Ground-state phase diagram of the Ising model on the ABC-stacked kagome lattice

The infinite ABC-stacked kagome lattice has sites (3,0,0), (1,1,0), (0,1,1), repeated with periods (2,0,1), (0,2,−1) and (−2,2,1), with metric R² = x² + xy + y² + 4z². Each site has a spin σ = ±1, and H = Σ J σᵢσⱼ, counting each pair once, with couplings labelled by symmetry class.

class | R² | example | pairs per site
1 | 3 | (3,0,0) to (1,1,0) | 2
2 | 5 | (1,1,0) to (0,1,1) | 2
4 | 9 | (3,0,0) to (0,3,0) | 2

Bound the ground-state energy per site, E₀, for all real J₁, J₂ and J₄.

With spatial averages C = ⟨σᵢσⱼ⟩, the energy per site is E = 2J₁C₁ + 2J₂C₂ + 2J₄C₄. An inequality that holds in every state of a small cluster can be averaged over all the cluster's symmetry images. That makes it a linear constraint on these moments in any configuration, periodic or not. Below, a, b, c, … are the values on a cluster's sites, in order, and brackets give the classes of their pairs.

On the triangle a (3,0,0), b (1,1,0), c (0,3,0) [ab, bc in class 1; ac in 4], ⟨(a−b+c)²⟩ = 3 − 4C₁ + 2C₄ ≥ 1, as the sum is odd, so L₁ = 1 − 2C₁ + C₄ ≥ 0.
On the equilateral triangle a (1,−2,0), b (−2,1,0), c (1,1,0) [all pairs in class 4], (a+b+c)² ≥ 1 gives L₂ = 1 + 3C₄ ≥ 0.
On (1,1,0), (0,1,1), (1,2,1) [bc in 1; ab, ac in 2], (b+c−a)² ≥ 1 gives L₃ = 1 + C₁ − 2C₂ ≥ 0.
On the sites of L₃, (a+b+c)² ≥ 1 gives L₄ = 1 + C₁ + 2C₂ ≥ 0.
On (2,−1,0), (3,0,0), (1,1,0) [all pairs in class 1], (a+b+c)² ≥ 1 gives L₅ = 1 + 3C₁ ≥ 0.
On a (3,0,0), b (1,1,0), c (−1,2,0), d (0,3,0), e (0,1,1), f (3,1,1), g (1,2,1), k (−1,3,1), add these lines, whose means follow the arrows:
  2(bd + eg) + bc + cd + ek + gk → 8C₁
  −(ce + dk) − 2(be + bg + dg) − 4af → −12C₂
  −4(ad + ef) → −8C₄
  2de − (bk + cg) → 0, in a further class 3′, with R² = 8
Over 2⁸ states the least sum is −12, so L₆ = 3 + 2C₁ − 3C₂ − 2C₄ ≥ 0.
On the sites of L₆, add:
  2(bd + eg) + bc + cd + ek + gk → 8C₁
  4af + 2(be + bg + dg) + ce + dk → 12C₂
  −4(ad + ef) → −8C₄
  bk + cg − 2de → 0, in class 3′
Over 2⁸ states the least sum is −12, so L₇ = 3 + 2C₁ + 3C₂ − 2C₄ ≥ 0.

These, with the obvious 1 − C₄ ≥ 0, enclose a polytope with 10 vertices. As E is linear, its least value at a vertex bounds E₀ from below.

vertex | k with Lₖ = 0 | C₁ | C₂ | C₄ | E
I | 1, 3, 6 | 1 | 1 | 1 | 2J₁ + 2J₂ + 2J₄
II | 2, 4, 5 | −1/3 | −1/3 | −1/3 | (−2J₁ − 2J₂ − 2J₄)/3
III | 1, 4, 7 | 1 | −1 | 1 | 2J₁ − 2J₂ + 2J₄
IV | 2, 3, 5 | −1/3 | 1/3 | −1/3 | (2J₂ − 2J₁ − 2J₄)/3
V | 5, 6 | −1/3 | 1/9 | 1 | (2J₂ + 18J₄ − 6J₁)/9
VI | 1, 2, 3 | 1/3 | 2/3 | −1/3 | (2J₁ + 4J₂ − 2J₄)/3
VII | 1, 2, 4 | 1/3 | −2/3 | −1/3 | (2J₁ − 4J₂ − 2J₄)/3
VIII | 3, 5, 6 | −1/3 | 1/3 | 2/3 | (2J₂ + 4J₄ − 2J₁)/3
IX | 5, 7 | −1/3 | −1/9 | 1 | (18J₄ − 6J₁ − 2J₂)/9
X | 4, 5, 7 | −1/3 | −1/3 | 2/3 | (4J₄ − 2J₁ − 2J₂)/3

Periodic structures realize these:
I: σ = +1 everywhere.
II: σ = +1 only where y ≡ 0 mod 2 (3-site cell).
III: σ = −1 only where z ≡ 0 mod 2 (6-site cell).
IV: σ = −1 only where x + y + z ≡ 0 mod 2 (6-site cell).
V: σ = −1 only where y ≡ 0 mod 3 (9-site cell).
VI: σ = −1 only where 2x + y − z ≡ 0, 1 mod 4 (12-site cell).
VII: σ = −1 only where 2x + y + z ≡ 0, 1 mod 4 (12-site cell).
VIII: σ = −1 only where y + 4z ≡ 0, 2, 5 mod 8 (12-site cell).
IX: σ = −1 only where 2x − z ≡ 0, 1, 3 mod 6 (18-site cell).
X: σ = −1 only at (1,−2,0), (−1,−1,0), (1,1,0), (1,4,0), (0,1,1), (−1,3,1), (0,−1,2), (1,−2,3), (1,1,3), (0,3,3), (1,4,3), (0,1,4), with periods (2,0,−2), (4,0,2), (−4,8,0) (24-site cell).

As all 10 are realized, the bound is always exact. A realized vertex is a ground state wherever no adjacent vertex (in brackets) is lower, for example:
IV: J₂ ≤ 0 (II), 2J₁ + J₂ ≥ 0 (VI), J₄ ≥ 0 (VIII).
V: 3J₁ + 2J₂ ≥ 0 (I), 2J₂ ≥ 3J₄ (VIII), J₂ ≤ 0 (IX).
VI: 2J₁ + J₂ + 4J₄ ≥ 0 (I), 2J₁ + J₂ ≤ 0 (IV), J₂ ≤ 0 (VII).
VII: J₂ ≥ 2J₁ (II), 2J₁ + 4J₄ ≥ J₂ (III), J₂ ≥ 0 (VI).
VIII: 4J₁ + 2J₂ + J₄ ≥ 0 (I), J₄ ≤ 0 (IV), 3J₄ ≥ 2J₂ (V).
IX: 3J₁ ≥ 2J₂ (III), J₂ ≥ 0 (V), 2J₂ + 3J₄ ≤ 0 (X).
X: J₄ ≤ 0 (II), 4J₁ + J₄ ≥ 2J₂ (III), 2J₂ + 3J₄ ≥ 0 (IX).

The last table starts from the box in which each moment has its own range, and admits the Lₖ by cluster size. It counts the region's vertices and those that a structure realizes. The searches whose results were kept took 0.8 s.

inequalities | vertices | realized | relative volume
none | 8 | 2 | 5.17
up to 3 sites | 8 | 6 | 1.02
up to 8 sites | 10 | 10 | 1.00